Random isotopes in a harmonic diamond lattice: the zero-point energy

Atoms of mass 1 on an infinite diamond lattice move in three dimensions. A spring along the unit vector d costs ½K(d·(x_i − x_j))², with K = 4 to first neighbours (2 springs per atom) and K = 1 to second neighbours (6 springs per atom). Independently, with probability 1/5, each atom has its mass multiplied by 1/9.
Bound the quantum ground-state energy per atom, e, with ħ = 1.

Bounds and ranges, including those in percent, are rounded outwards (lower ends down, upper ends up). Gaps and other percentages come from the printed bounds.

Let ξ = 1 or 9 be the factor on an atom's inverse mass, so that ξ_k = ⟨ξᵏ⟩ = 2.6, 17, 146.6, 1313. With D the force-constant matrix in mass-weighted coordinates, e = ½ tr √D per atom. This is 4.3529 to 4.3541 if every ξ = 1, and 13.0589 to 13.0623 if every ξ = 9. It is jointly concave in the ξ's and, as a trace norm, jointly convex in their square roots. By Jensen's inequality, the uniform crystal with ξ = 2.6 gives e ≤ 7.021, and that with ξ = 1.96 = ⟨√ξ⟩² gives e ≥ 6.094. The latter is also the energy of two pure domains, up to rounding.

At most μ₀ = 3 modes per atom can have ω > 0. The moments μ_k = tr Dᵏ per atom are sums over closed walks on the atoms. Staying has the matrix weight Σ K ddᵀ/m, and stepping along a spring −K ddᵀ/m. Using one atom j times brings a factor ξ_j:
μ₁ = 28ξ₁ = 72.8
μ₂ = (784/3)ξ₂ + 76ξ₁² = 371732/75
μ₃ = (21952/9)ξ₃ + 2128ξ₁ξ₂ − 122ξ₁³ ≈ 449487.0
μ₄ = (614656/27)ξ₄ + (238336/9)ξ₁ξ₃ + (128492/9)ξ₂² − 2776ξ₁²ξ₂ + (539/3)ξ₁⁴ ≈ 4.379950×10⁷

Now 2e sums ω over the modes, and μ_k sums ω²ᵏ. By Hölder's inequality, e ≤ ½√(μ₀μ₁) ≤ 7.390 and e ≥ ½√(μ₁³/μ₂) ≥ 4.411. Polynomials that are nonnegative for ω ≥ 0 and have no odd power beyond ω, summed over the modes, do better:
(ω − 3)²(ω − 10)²(ω² + 26ω + 199) = ω⁶ − 248ω⁴ + 26191ω² − 131820ω + 179100 ≥ 0, so 263640e ≤ 179100μ₀ + 26191μ₁ − 248μ₂ + μ₃, or e ≤ 6.313.
ω(ω − 4)²(ω − 10)²(59ω³ + 1652ω² + 15884ω + 54880) = 59ω⁸ − 14088ω⁶ + 1091504ω⁴ − 36051200ω² + 87808000ω ≥ 0, so 175616000e ≥ 36051200μ₁ − 1091504μ₂ + 14088μ₃ − 59μ₄, or e ≥ 5.482.

Such polynomials with n double roots need the moments up to μ_2n, and the best roots are Gauss nodes. The moments are exact, from an expansion in the fluctuations of ξ with the listed number of terms.
n | μ_2n/μ_(2n−1) | terms | e ≥ | e ≤ | gap/upper bound | seconds from n − 1 to n
2 | 97.4 | 13504 | 5.501 | 6.309 | 13% | 0.02
3 | 104 | 208060 | 5.895 | 6.230 | 5.4% | 0.5
4 | 110 | 2968116 | 5.972 | 6.176 | 3.3% | 9
The moments haven't caught up with the lower bound from uniform crystals, and 6.094 ≤ e ≤ 6.176.

The random mixture lies at most 1.4% above two pure domains. At other probabilities, with n = 3 or the domains for the lower bound:
probability | μ₁ | μ₂ | e ≥ | e ≤ | excess over domains
0.1 | 50.4 | 2598.24 | 5.223 (domains) | 5.344 | at most 2.4%
0.25 | 84 | 6172 | 6.529 (domains) | 6.669 | at most 2.2%
0.5 | 140 | 37844/3 | 8.705 (domains) | 8.849 | at most 1.7%
0.75 | 196 | 58996/3 | 10.882 (domains) | 11.005 | at most 1.2%
0.9 | 229.6 | 24188 | 12.188 (domains) | 12.268 | at most 0.66%